Lower bounds from spin-reflection positivity for a C₁₁H₁₁ radical with one hexagon in the Pariser–Parr–Pople model

The molecule is C₁₁H₁₁, with the SMILES [CH2]C1=CC=CC(=C)C1=CC=C. Its 11 carbons, numbered in that order, have one π orbital each, and the 11 bonds are 1–2–…–7, 8–9–10–11, 2–8 and 6–8. The Hamiltonian is H = −t Σ hᵢⱼ + U Σ nᵢ↑nᵢ↓ + Σ Vᵢⱼ(nᵢ − 1)(nⱼ − 1), where hᵢⱼ = Σσ (c†ᵢσ cⱼσ + h.c.) hops along a bond. Here t = 2.4 eV and U = 11.26 eV. The geometry is idealized as flat, with bonds of 1.4 Å, regular rings, radial bonds from the rings and 120° angles in the chains; 2–8–9–10 and 8–9–10–11 are trans. The last sum has each pair of atoms once. At r Å apart, Vᵢⱼ is Ohno's form U/√(1 + (Ur/14.4)²) rounded to 0.01 eV, which at the shortest distances gives 7.59 eV at 1.40 Å, 5.25 eV at 2.425 Å and 4.68 eV at 2.80 Å.

E(M) is the lowest energy of this finite lattice model with 11 π electrons and Sᶻ = M, that is, with total spin at least M. We certify these energies and the spin gap.

Bounds are rounded outwards (lower ones down, upper ones up), unless marked ≈. Differences and percentages come from the printed numbers.

Atoms 1, 3, 5, 7, 8 and 10 form one sublattice, against five in the other, and we start from half the difference, M = 1/2. Exchange particles and holes for the down spins, with a sign on one sublattice. A state becomes a 462×462 matrix W, indexed by the occupations a of six up electrons and b of six down holes. H acts as L(W) = TW + WT + D∘W, where T is the spinless hopping, ∘ multiplies entries, and D(a, b) = ½Σᵢⱼ Vᵢⱼ(aᵢ − bᵢ)(aⱼ − bⱼ) with Vᵢᵢ = 11.26 eV. Moving one electron from atom 1 to 2 costs D = 11.26 − 7.59 = 3.67 eV. The matrix V has no eigenvalue below 1.65 eV, so the cross term −a·Vb is minus a Gram matrix.

Replacing a Hermitian W by |W| can't raise that term and changes no other, so some lowest state has W₀ ⪰ 0 (Lieb). If W ≻ 0 and L(W) ⪰ eW, then E(1/2) tr(W₀W) = tr(W₀L(W)) ≥ e tr(W₀W). This matrix form of Barta's bound needs only 462×462 factorizations for 213,444 amplitudes. The Hückel levels are ±5.510, ±3.722, ±3.394, ±2.620, ±0.873 and 0 eV. W = 1 has L(W) = 2T, so the lowest six give e ≈ 2×(−16.119) = −32.238 eV. The best determinant found gives −21.54645 eV and a converged Lanczos vector −22.89336 eV. Errors below are measured from the latter, as shares of the correlation energy between the two, 1.34691 eV.

The matrix exp(−βT) is a projected spin-density-wave state, and multiplying its entries by exp(−gD), a Jastrow factor, keeps it positive (β and g are in 1/eV). With tr W² = 1 and δ = 10⁻⁷ added to the diagonal, the largest e and the Rayleigh quotient bracket E(1/2) (a dash is below −100):

β | g = 0 | g = 0.02 | g = 0.05 | g = 0.07 | g = 0.1
0.3 | [−32.5, −20.8] | [−25.4, −20.5] | [−24.8, −19.9] | [−25.1, −19.4] | [−25.6, −18.5]
0.5 | [–, −21.8] | [−70, −22.10] | [−26.4, −22.18] | [−24.0, −22.06] | [−24.5, −21.6]
0.7 | [–, −21.6] | [–, −22.13] | [−40, −22.52] | [−26.1, −22.59] | [−24.7, −22.44]
1.5 | [–, −20.9] | [–, −21.6] | [−68, −22.32] | [−52, −22.57] | [−40, −22.68]
3 | [–, −20.6] | [–, −21.3] | [–, −22.11] | [–, −22.40] | [–, −22.57]
10 | [–, −20.5] | [–, −21.2] | [–, −22.03] | [–, −22.33] | [–, −22.52]

The best lower bound here, at β = 0.5 and g = 0.07, errs by 82%, and the best upper bound, at β = 1.5 and g = 0.1, by 16%. The latter state's own lower bound is worse than that of W = 1. Lanczos vectors grown from W = 1 needn't be positive, so δ is tuned for their lower bounds.

steps | least eigenvalue of W | δ | E(1/2) ≥ | error | E(1/2) ≤ | error
4 | −0.04 | 0.1 | −27.09 | 312% | −18.695 | 312%
8 | −0.01 | 0.1 | −24.32 | 106% | −22.494 | 30%
12 | −0.003 | 0.1 | −25.49 | 193% | −22.806 | 6.5%
16 | −0.001 | 0.03 | −25.45 | 190% | −22.876 | 1.3%
24 | −3×10⁻⁴ | 0.003 | −23.27 | 28% | −22.89259 | 0.057%
32 | −3×10⁻⁵ | 3×10⁻⁴ | −22.990 | 7.2% | −22.89335 | 0.00074%

After 102 Lanczos steps, W's eigenvalues begin 0.885, 0.247, 0.244, 0.149 and 0.122. With δ = 10⁻⁹ it proves −22.89337 ≤ E(1/2) ≤ −22.89336 eV, in 3.1 s. Other sectors go the same way.

M | size of W | free electrons | E(M) ≥ | E(M) ≤ | E(M) − E(M − 1)
1/2 | 462 | −32.238 | −22.8934 | −22.8933 | –
3/2 | 330 | −30.492 | −21.8202 | −21.8201 | [1.0731, 1.0733]
5/2 | 165 | −25.252 | −17.7448 | −17.7447 | [4.0753, 4.0755]
7/2 | 55 | −18.464 | −12.7542 | −12.7540 | [4.9905, 4.9908]
9/2 | 11 | −11.020 | −7.4673 | −7.4672 | [5.2867, 5.2870]
11/2 | 1 | 0.000 | 0.0000 | 0.0000 | [7.4672, 7.4673]

So the ground state is a doublet, and the lowest state of higher spin is 1.0731 to 1.0733 eV above it, against 1.746 eV for free electrons.